The mixture A₂BC in a three-dimensional trap, with Coulomb forces

Two bosons A of mass 2, one particle B of mass 3 and one particle C of mass 3 move in ℝ³, each with p²/2m + ½mx² (ħ = ω = 1). A pair at distance r has V = 1/r for AA, V = 0.5/r for AB, V = 1.5/r for AC and V = 0.75/r for BC. E is the ground-state energy.

Bounds, including those on the pairs' levels, are rounded outwards (lower ones down, upper ones up). The gap and its percentage come from the printed numbers.

The total mass is 4 + 3 + 3 = 10. Post's identity makes H − 3/2 a sum of pair terms ½wp² + ½kr² + V, with k = mm′/10 and w = (m + m′)²/(10mm′). Bazley's projection certifies their levels.
pair | number | k | w | √(wk) | first order | level ≥
AA | 1 | 2/5 | 2/5 | 0.4000 | 0.6000 + 1.1284 | 1.4767
AB | 2 | 3/5 | 5/12 | 0.5000 | 0.7500 + 0.6180 | 1.2923
AC | 2 | 3/5 | 5/12 | 0.5000 | 0.7500 + 1.8541 | 2.1161
BC | 1 | 9/10 | 2/5 | 0.6000 | 0.9000 + 1.0365 | 1.7718
So E ≥ 1.5 + 1.4767 + 2 × 1.2923 + 2 × 2.1161 + 1.7718 = 11.5653.

The internal kinetic energy of A₂ can be reshared, since any normalized mix of pᵢ − P/N, pⱼ − P′/N′ and two species' relative momentum is conjugate to r, with P and P′ their total momenta. A share s from N bosons of total mass M gives like pairs w = 4s/M, and n unlike pairs √w = Σ√(s(N − 1)²/Mn) + √((M + M′)²/10MM′n). A gives 0.37 (was 2/5) to AA, 0.37 (was 3/10) to AB and 0.26 (was 3/10) to AC (0.58 s to optimize).
pair | w, rounded down | √(wk) | first order | level ≥
AA | 0.37 × 1 ≥ 0.37000 | 0.3847 | 0.5771 + 1.1506 | 1.4614
AB | [√(0.37 × 1/8) + √(49/240)]² ≥ 0.44476 | 0.5166 | 0.7749 + 0.6080 | 1.3112
AC | [√(0.26 × 1/8) + √(49/240)]² ≥ 0.39958 | 0.48964 | 0.7345 + 1.8736 | 2.1060
BC | 2/5 ≥ 0.40000 | 0.6000 | 0.9000 + 1.0365 | 1.7718
Now E ≥ 1.5 + 1.4614 + 2 × 1.3112 + 2 × 2.1060 + 1.7718 = 11.5676.

From above take exp(−½Σar²), with a = 0.2 for AA, 0.46 for AB, 0.23 for AC and 0.6 for BC. A pair has ⟨r²⟩ = (3/2)R and ⟨1/r⟩ = 2/√(πR), where R is its resistance in a network of conductances a. Modes within A have stiffness 2 × 0.2 + 1 × 0.46 + 1 × 0.23 = 1.09. Energies are rounded up.
pair | R | (3/4)a(1/m + 1/m′) | (3/4)kR | ⟨V⟩ | all such pairs
AA | 2/1.09 ≈ 1.8349 | 0.1500 | 0.5505 | 0.8331 | 1.5336
AB | (1/2)/1.09 + 1/1.1804 ≈ 1.3059 | 0.2875 | 0.5877 | 0.4938 | 2.7380
AC | (1/2)/1.09 + 1/0.8232 ≈ 1.6735 | 0.1438 | 0.7531 | 1.3084 | 4.4106
BC | 1/0.9067 ≈ 1.1029 | 0.3000 | 0.7445 | 0.8059 | 1.8504
With the centre of mass, E ≤ 12.0326.

So 11.5676 ≤ E ≤ 12.0326. The gap 0.4650 is 8.9% of the trial state's Σ|⟨V⟩| = 5.24, and resharing gained little. Gaussians of the unrounded widths overshoot the reshared levels by totals of 0.0734 for AA, 0.0515 for AB, 0.2691 for AC and 0.0506 for BC, leaving 0.0204 for the trial state's extra kinetic energy and rounding.

Scaling every V gives:
V for AB | A's share to AB | Post | reshared | upper
0.1/r | 0.34 | 7.332 | 7.334 | 7.366
2/r | 0.32 | 22.353 | 22.353 | 24.845